Temple and Schur bounds for Ni₂Cr₂ as a square

Sites 1, 3 are Ni²⁺ (s = 1); sites 2, 4 are Cr³⁺ (s = 3/2). H = Σ J Sᵢ·Sⱼ over 4 bonds (model values, cm⁻¹):
J = 20 on 2–3
J = 16 on 1–2, 1–4, 3–4
Bound E(S), the lowest energy of total spin S, and find the ground state's spin.

Bounds are rounded outwards (lower ones down, upper ones up), and the terms of Schur's sum are rounded up. Errors and differences come from the printed numbers.

With S(…) summing spins, H is H₀ = 16 S(1,3)·S(2,4) plus V = 4 S₂·S₃. If S(1,3) and S(2,4) have spins a and b, H₀ has Kambe's levels ε = −8 a(a+1) − 8 b(b+1) + 8 S(S+1). Also 4 S₂·S₃ ≥ −4×1×(3/2 + 1) = −10.

By Weyl, a sector's nth level is at least its nth ε − 10; ρ is this bound for n = 2. Its first Kambe state has ⟨H⟩ = η ≥ E, where each bond of V adds J × projection factors × the dot product of the groups it joins. V's squared elements w to other states follow from 6j symbols, and only nonzero ones are listed. Temple gives E ≥ η − Σw/(ρ − η) if η < ρ. The Schur complement gives E ≥ L if L < ρ and Σ w/(ε − 10 − L) ≤ η − L.

S = 1, 7 multiplets: (a, b) = (2, 3) at ε = −128, (2, 2) at −80, (1, 2) at −48, (2, 1) at −48, …
  η = −128 + 4×(1/2)×(1/2)×(−8) = −136, and ρ = −90.
  To (2, 2) at −80: w = 4²×7/40 = 2.8
  To (1, 2) at −48: w = 4²×21/40 = 8.4
  Temple: E ≥ −136 − 11.2/46 ≥ −136.244.
  Schur: L = −136.169 works, as 2.8/46.169 + 8.4/78.169 ≤ 0.0607 + 0.1075 = 0.1682 ≤ 0.169.

S = 0, 3 multiplets: (a, b) = (2, 2) at ε = −96, (1, 1) at −32, (0, 0) at 0.
  η = −96 + 4×(1/2)×(1/2)×(−6) = −102, and ρ = −42.
  To (1, 1) at −32: w = 4²×1 = 16
  Temple: E ≥ −102 − 16/60 ≥ −102.267.
  Schur: L = −102.266 works, as 16/60.266 ≤ 0.2655 ≤ 0.266.

S = 2, 8 multiplets: (a, b) = (2, 3) at ε = −96, (1, 3) at −64, (2, 2) at −48, (1, 2) at −16, …
  η = −96 + 4×(1/2)×(1/2)×(−6) = −102, and ρ = −74.
  To (1, 3) at −64: w = 4²×1/2 = 8
  To (2, 2) at −48: w = 4²×9/20 = 7.2
  To (1, 2) at −16: w = 4²×7/20 = 5.6
  Temple: E ≥ −102 − 20.8/28 ≥ −102.743.
  Schur: L = −102.516 works, as 8/28.516 + 7.2/44.516 + 5.6/76.516 ≤ 0.2806 + 0.1618 + 0.0732 = 0.5156 ≤ 0.516.

Diagonalization certifies −136.150116 ≤ E(1) ≤ −136.150115. Errors from that upper end, relative to η − E ≈ −136 + 136.150115 = 0.150115, with Schur and Ritz keeping the lowest Kambe states exactly:
  Weyl: ≥ −138 (1232%)
  Temple: ≥ −136.244 (63%)
  1 state: ≥ −136.169 (13%), ≤ −136 (100%)
  2 states: ≥ −136.1584 (5.5%), ≤ −136.054 (64%)
  4 states: ≥ −136.150159 (0.029%), ≤ −136.14969 (0.28%)
  5 states: ≥ −136.150130 (<0.01%), ≤ −136.14994 (0.12%)
Second-order perturbation theory, −136 − 2.8/48 − 8.4/80 ≈ −136.163, is too low by 8.6% of η − E.

For other spins Weyl gives E(3) ≥ −58 from (2, 3), E(4) ≥ 6 from (2, 3), E(5) ≥ 86 from (2, 3). So S = 1 is lowest, by between −102.516 + 136.150115 = 33.634115 and −102 + 136.150116 = 34.150116 cm⁻¹.